Second-order perturbation theory made rigorous: a lower bound on the ⁵P energy of Sr³⁴⁺

In Sr³⁴⁺, N = 4 electrons move around a fixed nucleus of charge Z = 38. In atomic units their nonrelativistic Hamiltonian is H = Σ h_i + Σ 1/r_ij, with h = −½∇² − Z/r and the second sum over the 6 pairs. We bound E, the lowest energy with total spin S = 2, orbital angular momentum L = 1 and even parity, in the continuum and not just in a basis set. H conserves those and the z components of S and L, so we fix them all. States and levels of H always mean those of this sector. Working is shown rounded, but the final bounds have been verified in interval arithmetic from the exact integrals. Bounds on E are rounded outwards, and the windows between them come from the printed numbers. Some other working uses unrounded values, so its last digits may not match, and a number printed as zero may only be small.

Shells and pairs
The levels of h are −Z²/2n², which is −722 for the K shell (1s) and −180.5 for the L shell (2s and 2p). Call everything orthogonal to them external, or X. There h ≥ −Z²/18 = −80.22. All the spins are parallel, so the K shell holds at most one electron. The lowest occupation of the shells is KL³, with a one-electron energy of −(7/8)Z² = −1263.5. Its only ⁵P term comes from the configuration 1s 2s 2p². Call it Φ. Here are the hydrogenic pair states ψ, with the mean number of pairs that Φ has in each. The last column is the squared norm of the part of ψ/r₁₂ in which both electrons are external.
pair | number | ⟨r₁₂⟩ | ⟨1/r₁₂⟩ | both external
1s2s ³S | 1 | 0.1648 | 7.141 | 1.43
1s2p ³P° | 2 | 0.1416 | 8.578 | 6.33
2s2p ³P° | 2 | 0.2344 | 5.047 | 2.30
2p² ³P | 1 | 0.1900 | 6.234 | 5.21

The upper bound
Summed over the pairs, the repulsion is 7.141 + 2·8.578 + 2·5.047 + 6.234 = 40.62, so the hydrogenic state has the energy −1222.88. With Z − q in place of Z in its orbitals, it has −(7/8)(Z² − q²) + 1.069(Z − q). That is least at q = 0.611, and gives E ≤ −1223.20. Hydrogenic orbitals with the separate charges 38 for 1s, 37.3 for 2s and 36.6 for 2p, made orthogonal in order of n, give E ≤ −1223.46.

Floors under the other states
Bazley's inequality says that 1/r₁₂ ≥ Π(Π r₁₂ Π)⁻¹Π for any projector Π on pair states. For each pair we may choose Π according to where the other electrons are, since that commutes with everything that acts on the pair. Take Π to project on the KL or LL pair states, whichever makes the number of K electrons 1, and Π = 0 if neither does. The resulting Hamiltonian conserves the occupation of the shells. With one K electron, each pair within the K and L shells keeps a repulsion of 1/⟨r₁₂⟩. All other pairs keep nothing.

In KL²X, the K and L electrons must have spin 3/2. Of such terms, 1s 2s 2p ⁴P° keeps the least repulsion, 6.069 + 7.061 + 4.267 = 17.40. In the same way, each other occupation that occurs in the sector has a floor under its energy.
occupation | one-electron energy ≥ | lowest term | repulsion kept | floor
KL²X | −1163.22 | 1s 2s 2p ⁴P° | 17.40 | −1145.83
KLX² | −1062.94 | 1s 2s ³S | 6.07 | −1056.88
L³X | −621.72 | – | 0 | −621.72
L²X² | −521.44 | – | 0 | −521.44
Of the remaining occupations that symmetry doesn't rule out, KX³ has the lowest floor, −962.67.
Φ itself keeps a repulsion of 33.99, for an energy of −1229.51. So far, then, E ≥ −1229.52.

Treating Φ exactly
We needn't give up any repulsion in Φ. Let μ = ⟨Φ|H|Φ⟩ = −1222.88, and let R = (H − μ)Φ be the residual. Divide the states orthogonal to Φ into parts, such that H is at least the operator that equals μ + g_c on part c, and let w_c be the squared norm of R in that part. For a state aΦ + Σ χ_c, completing the square in each χ_c gives
⟨H − μ + x⟩ ≥ x|a|² + Σ [2 Re(a⟨χ_c|R⟩) + (x + g_c)|χ_c|²] ≥ [x − Σ w_c/(x + g_c)]|a|².
So E ≥ μ − x whenever every x + g_c is positive and x ≥ Σ w_c/(x + g_c). This is the Feshbach–Schur, or Löwdin, bound. Each gap g_c is a floor less μ.

Since Φ is an eigenstate of Σ h_i, R is just the part of (Σ 1/r_ij)Φ that is orthogonal to Φ. Its weight in L²X² is 1.43 + 2·6.33 = 14.1. Its weight in KL²X can be estimated from the spherical mean Y(r) of the potential that an outer electron feels from the others. The external part of Y times its orbital has a squared norm of ⟨Y²⟩ less the part within K and L, which is 481.4 − 428.3 = 53.1 for 2s and 543.9 − 496.8 = 47.1 for 2p. That adds up to 147 over the outer electrons, and with exchange and the other moves it is 100. Its whole squared norm is the variance σ² = 127, and the lowest gap is g = 77.05. Temple's inequality would give x = σ²/g = 1.64. Our inequality with a single part needs x(x + 77.05) = 127, or x = 1.61. But not all of R lies at the lowest floor. With one part for each occupation, x = 1.36:
part | weight w | gap g | w/(x + g)
KL²X | 100 | 77.05 | 1.28
KLX² | 9.81 | 166.0 | 0.06
L³X | 2.42 | 601.2 | 0.00
L²X² | 14.1 | 701.4 | 0.02

Step 1
We can divide a part further by the hydrogenic shell n of its external electrons, counting the continuum as n = ∞. Beyond shell n, each has h ≥ −Z²/2(n + 1)². At each step we try separating the next shell wherever we can, as far as n = 4 for one external electron and n = 3 for two.

Fixing the angular momentum l of a lone external electron fixes the parity of the others and limits their L, which can rule out their lowest term. In each part of KL²X that isn't yet divided by l, we try separating the l with the most weight among those that would raise the floor.

The Hamiltonian H′ behind the floors discards D = H − H′ ≥ 0, whose mean in Φ is Δ = 40.62 − 33.99 = 6.64. With P = |Φ⟩⟨Φ|, our bound amounts to dropping (1 − P)D(1 − P). If we drop (1 − τP)D(1 − τP) instead, R is multiplied by τ, and Φ loses (1 − τ)²Δ. Writing s = Σ w_c/(x + g_c), the condition becomes x ≥ (1 − τ)²Δ + τ²s, which at the best τ is x ≥ sΔ/(s + Δ).

Of the five divisions that we try, we list the best two.
try | x falls by
separate n = 3 in KL²X | 0.25
separate n = 3 in KLX² | 0.01
use the discarded repulsion | 0.23
So we separate n = 3 in KL²X. Then x = 1.11, with:
part | weight w | gap g | w/(x + g)
KL²X with n = 3 for X | 35.2 | 77.05 | 0.45
KL²X with n ≥ 4 for X | 65.1 | 112.1 | 0.57

Step 2
The floors don't need any repulsion in Φ. So where Π would put a pair's electron back in the L shell to make KL³, we can instead project on pairs with that electron in shell n = 3. The largest eigenvalue of r₁₂ is under 13.62/Z with a K partner and 16.81/Z with an L partner, so that shell's floor in KL²X rises by 38(1/13.62 + 2/16.81) = 7.31. But Φ then keeps no repulsion, so Δ grows to 40.62.

Of the six divisions that we try, we list the best one.
try | x falls by
separate n = 4 in KL²X | 0.06
let the n = 3 electron of KL²X feel the repulsion | 0.04
use the discarded repulsion | 0.16
So we use the discarded repulsion. Then x = 0.95, with s = 1.11.

Step 3
Of the six divisions that we try, we list the best three.
try | x falls by
separate l = 0 in KL²X with n = 3 for X | 0.00
separate n = 4 in KL²X | 0.05
separate n = 3 in KLX² | 0.01
let the n = 3 electron of KL²X feel the repulsion | −0.09
So we separate n = 4 in KL²X. Then x = 0.91, with:
part | weight w | gap g | w/(x + g)
KL²X with n = 4 for X | 9.86 | 112.1 | 0.09
KL²X with n ≥ 5 for X | 55.2 | 128.4 | 0.43

Step 4
Of the six divisions that we try, we list the best three.
try | x falls by
separate l = 0 in KL²X with n = 3 for X | 0.00
separate l = 0 in KL²X with n ≥ 5 for X | 0.00
separate n = 3 in KLX² | 0.01
let the n = 3 electron of KL²X feel the repulsion | −0.08
We keep a try only if it lowers x by at least 0.02, before rounding. Here none does, so we stop.

The proof
Take x = 0.91. The lowest gap of any state is 77.05, so every x + g_c is positive, and Σ w_c/(x + g_c) = 35.151/77.960 + 9.8567/113.06 + 55.250/129.30 + 9.8076/166.91 + 2.4151/602.06 + 14.082/702.34 = 1.048. With Δ = 6.636, that makes sΔ/(s + Δ) = 0.905 ≤ x. So E ≥ μ − 0.91, with μ ≥ −1222.88.

Result
−1223.79 ≤ E ≤ −1223.46. The window of 0.33 is 0.81% of the hydrogenic state's repulsion, where Bazley's inequality alone left 6.06.